Extinction rate of a population with infection, infection at distance 2 and death by isolation

Each site of an infinite chain is empty (0) or holds a particle (1). Strings of adjacent sites change as follows, with * for any site, which stays as it is:
1 → 0 at rate 1
10 → 11 and 01 → 11 at rate 2 each
1*0 → 1*1 and 0*1 → 1*1 at rate 1.5 each
010 → 000 at rate 0.25
Bound the gap α above the empty state: the supremum of the rates at which the mean particle number decays exponentially from every finite start.

Bounds are rounded outwards (lower ones down, upper ones up).

Let [w] count the occurrences of a pattern w, with * for any site, and let a prime denote the expected rate of change. Empty sites can be eliminated, as in [10] = [1] − [11]. Then
[1]′ = 5.75[1] − 3.5[11] − 3[1*1] − 0.25[111]
[11]′ = 4[1] − 3[11] + 4[1*1] − 7[111] + 3[1**1] − 1.5[1*11] − 1.5[11*1]
[1*1]′ = 3[1] + 4[11] − 5.5[1*1] − 3.5[111] + 4[1**1] − 1.75[1*11] − 1.75[11*1] − 0.5[1111] + 3[1***1] − 3[1*1*1]
[111]′ = 7[11] + 4[1*1] − 14[111] + 3.5[1*11] + 3.5[11*1] − 7[1111] + 1.5[1**11] − 1.5[1*111] + 1.5[11**1] − 1.5[111*1]

Lower bounds. These equations need not close. It is enough to find a combination F, at least a multiple of the particle number, with F′ ≤ −γF in every finite configuration; then α ≥ γ.
- F = [1] has F′ = 5.75[1] − 3.5[11] − 3[1*1] − 0.25[111]. On the configurations 1, 11, 101, 111, 1001, 1011, 1101, 1111, −F′/F is −5.75, −4.00, −4.25, −2.33, −5.75, −3.58, −3.58, −1.50. In general −F′ + 5.75F = 3.5[11] + 3[101] + 3.25[111] ≥ 0, which does not show decay.
- F = 5[1] − 4[11] = [1] + 4[01] has F′ = 12.75[1] − 5.5[11] − 31[1*1] + 26.75[111] − 12[1**1] + 6[1*11] + 6[11*1]. On the configurations 1, 11, 101, 111, 1001, 1011, 1101, 1111, −F′/F is −2.55, −3.33, 0.55, −3.29, −1.35, 0.39, 0.39, −3.25. In general −F′ + 3.34F = 0.02[1] + 34.93[101] + 0.32[111] + 3.93[0010] + 12[1001] + 2.07[1011] + 6[1101] ≥ 0, which does not show decay.
- F = 100[1] − 87[11] − 72[1*1] + 69[111] = 10[1] + 18[01] + 72[001] + 3[011] has F′ = 11[1] + 106[11] + 24[1*1] − 130[111] − 549[1**1] + 498[1*11] + 498[11*1] − 447[1111] − 216[1***1] + 103.5[1**11] + 216[1*1*1] − 103.5[1*111] + 103.5[11**1] − 103.5[111*1]. On the configurations 1, 11, 101, 111, 1001, 1011, 1101, 1111, −F′/F is −0.11, −1.13, −0.36, −1.13, 2.64, −0.79, −0.79, −1.13. In general −F′ + 1.25F = 1.25[11] + 12[001] + 0.25[111] + 651[1001] + 51[00010] + 51[01000] + 216[10001] + 61.5[10011] + 61.5[11001] + 9[11011] ≥ 0, which does not show decay.

Upper bounds. Ending the process once its particles span more than 3 sites only speeds the decay. The shapes 1, 11, 101, 111 then have the generator G = [[−8.25,4,3,0], [2,−12,0,7], [2.5,0,−13.5,4], [0,2,1,−13]]. The vector f = (24, 11, 9, 4) has −Gf = (127, 56, 45.5, 21) ≤ 5.30f, so α ≤ 5.30. Widths 2, 4, 6, 9, 12 with f optimized give 6.74, 4.54, 3.67, 3.07, 2.79 (the last in 4 s).

An F with F′ ≥ −γF likewise gives α ≤ γ. Linear programs over the patterns up to each length, verified in integers, give:
length | α ≥ | α ≤ | seconds
1 | fails (≈ −5.8) | 1.00 | 0.2
2 | fails (≈ −3.3) | 0.364 | 0.2
3 | fails (≈ −1.1) | 0.0840 | 0.2
4 | fails (≈ −0.64) | 0.0332 | 0.2
5 | fails (≈ −0.37) | 0.0127 | 0.3
6 | fails (≈ −0.23) | 0.00527 | 0.7
8 | fails (≈ −0.092) | 0.000970 | 12

So α ≤ 0.000970, and none of these lower bounds is positive.